Testing nine moments of two boson modes

The a are boson annihilation operators. Does any state have these means?
  (a) ⟨a₁²⟩ = −0.2, ⟨a₂²⟩ = 0.6, ⟨a₁†a₁⟩ = 1.3, ⟨a₂†a₂⟩ = 0.25, ⟨a₁†a₁³⟩ = 0.4, ⟨a₁†²a₁²⟩ = 0.4, ⟨a₂†²a₁²⟩ = 0.3, ⟨a₂†²a₂²⟩ = 0.2, ⟨a₁†a₁a₂²⟩ = 0.2
  (b) ⟨a₁²⟩ = 0.2, ⟨a₂²⟩ = −0.5, ⟨a₁†a₁⟩ = 1.55, ⟨a₂†a₂⟩ = 0.2, ⟨a₁†a₁³⟩ = 0, ⟨a₁†²a₁²⟩ = 1.1, ⟨a₂†²a₁²⟩ = −0.1, ⟨a₂†²a₂²⟩ = 0.3, ⟨a₁†a₁a₂²⟩ = 0.2
  (c) ⟨a₁²⟩ = 0.5, ⟨a₂²⟩ = 0.3, ⟨a₁†a₁⟩ = 0.9, ⟨a₂†a₂⟩ = 0.3, ⟨a₁†a₁³⟩ = −1.4, ⟨a₁†²a₁²⟩ = 0, ⟨a₂†²a₁²⟩ = 1, ⟨a₂†²a₂²⟩ = 0.1, ⟨a₁†a₁a₂²⟩ = −0.2
  (d) ⟨a₁²⟩ = 0.2, ⟨a₂²⟩ = 0.4, ⟨a₁†a₁⟩ = 1.4, ⟨a₂†a₂⟩ = 1.3, ⟨a₁†a₁³⟩ = 0.3, ⟨a₁†²a₁²⟩ = 0.6, ⟨a₂†²a₁²⟩ = −0.2, ⟨a₂†²a₂²⟩ = 0, ⟨a₁†a₁a₂²⟩ = −0.3

(a) For A = x₁ + x₂·a₁†² + x₃·a₁†a₁ + x₄·a₂†² with real x, every state has ⟨A†A⟩ = xᵀMx ≥ 0. Here Mᵢⱼ is the real part of ⟨Oᵢ†Oⱼ⟩, for the operators O in A. The given means are real, so the adjoint of each operator has the same mean:
  M₁₁ = 1; M₁₂ = ⟨a₁²⟩; M₁₃ = ⟨a₁†a₁⟩; M₁₄ = ⟨a₂²⟩
  M₂₂ = 2 + 4⟨a₁†a₁⟩ + ⟨a₁†²a₁²⟩; M₂₃ = 2⟨a₁²⟩ + ⟨a₁†a₁³⟩; M₂₄ = ⟨a₂†²a₁²⟩
  M₃₃ = ⟨a₁†a₁⟩ + ⟨a₁†²a₁²⟩; M₃₄ = ⟨a₁†a₁a₂²⟩
  M₄₄ = 2 + 4⟨a₂†a₂⟩ + ⟨a₂†²a₂²⟩
With the given numbers, M = [[1, −0.2, 1.3, 0.6], [−0.2, 7.6, 0, 0.3], [1.3, 0, 1.7, 0.2], [0.6, 0.3, 0.2, 3.2]]. No principal 2 × 2 minor is negative. Completing squares,
  10xᵀMx = (1/17)(13x₁ + 17x₃ + 2x₄)² + (1/17)(x₁ − 34x₂ + 76x₄)² + (1/8)(8x₂ + 155x₄)² − (26489/8)x₄².

The squared forms are independent, so a negative coefficient makes xᵀMx negative for some x, and no state has these means. For example, A = 4 − 3a₁†a₁ − a₂†² demands 18 − 15⟨a₁†a₁⟩ − 8⟨a₂²⟩ + 4⟨a₂†a₂⟩ + 6⟨a₁†a₁a₂²⟩ + 9⟨a₁†²a₁²⟩ + ⟨a₂†²a₂²⟩ ≥ 0, but 18 − 15·1.3 − 8·0.6 + 4·0.25 + 6·0.2 + 9·0.4 + 0.2 = −0.3.

(b) With the given numbers, M = [[1, 0.2, 1.55, −0.5], [0.2, 9.3, 0.4, −0.1], [1.55, 0.4, 2.65, 0.2], [−0.5, −0.1, 0.2, 3.1]]. Completing squares,
  20xᵀMx = (1/20)(20x₁ + 4x₂ + 31x₃ − 10x₄)² + (3/76)(13x₃ + 38x₄)² + (1/4630)(926x₂ + 9x₃)² − (15294/8797)x₃².

No state has these means: A = 5 − 3a₁†a₁ + a₂†² demands 27 − 21⟨a₁†a₁⟩ + 10⟨a₂²⟩ + 4⟨a₂†a₂⟩ − 6⟨a₁†a₁a₂²⟩ + 9⟨a₁†²a₁²⟩ + ⟨a₂†²a₂²⟩ ≥ 0, but 27 − 21·1.55 + 10·(−0.5) + 4·0.2 − 6·0.2 + 9·1.1 + 0.3 = −0.75.

(c) With the given numbers, M = [[1, 0.5, 0.9, 0.3], [0.5, 5.6, −0.4, 1], [0.9, −0.4, 0.9, −0.2], [0.3, 1, −0.2, 3.3]]. Completing squares,
  10xᵀMx = (1/9)(9x₁ − 4x₂ + 9x₃ − 2x₄)² + (x₁ + 9x₂ + 5x₄)² + (17/36)(−19x₂ + 4x₄)² − (789/4)x₂².

No state has these means: A = 5 − 5a₁†a₁ − a₁†² − a₂†² demands 29 + 10⟨a₁²⟩ − 21⟨a₁†a₁⟩ − 10⟨a₂²⟩ + 4⟨a₂†a₂⟩ + 2⟨a₂†²a₁²⟩ + 10⟨a₁†a₁a₂²⟩ + 10⟨a₁†a₁³⟩ + 26⟨a₁†²a₁²⟩ + ⟨a₂†²a₂²⟩ ≥ 0, but 29 + 10·0.5 − 21·0.9 − 10·0.3 + 4·0.3 + 2 + 10·(−0.2) + 10·(−1.4) + 0.1 = −0.6.

(d) With the given numbers, M = [[1, 0.2, 1.4, 0.4], [0.2, 8.2, 0.7, −0.2], [1.4, 0.7, 2, −0.3], [0.4, −0.2, −0.3, 7.2]]. Completing squares,
  10xᵀMx = (2/5)(5x₁ + x₂ + 7x₃ + 2x₄)² + (1/10)(21x₂ + 2x₃ − 43x₄)² + (25/6)(3x₂ + 7x₄)² − (956/3)x₄².

No state has these means: A = 7 − 5a₁†a₁ − a₂†² demands 51 − 45⟨a₁†a₁⟩ − 14⟨a₂²⟩ + 4⟨a₂†a₂⟩ + 10⟨a₁†a₁a₂²⟩ + 25⟨a₁†²a₁²⟩ + ⟨a₂†²a₂²⟩ ≥ 0, but 51 − 45·1.4 − 14·0.4 + 4·1.3 + 10·(−0.3) + 25·0.6 = −0.4.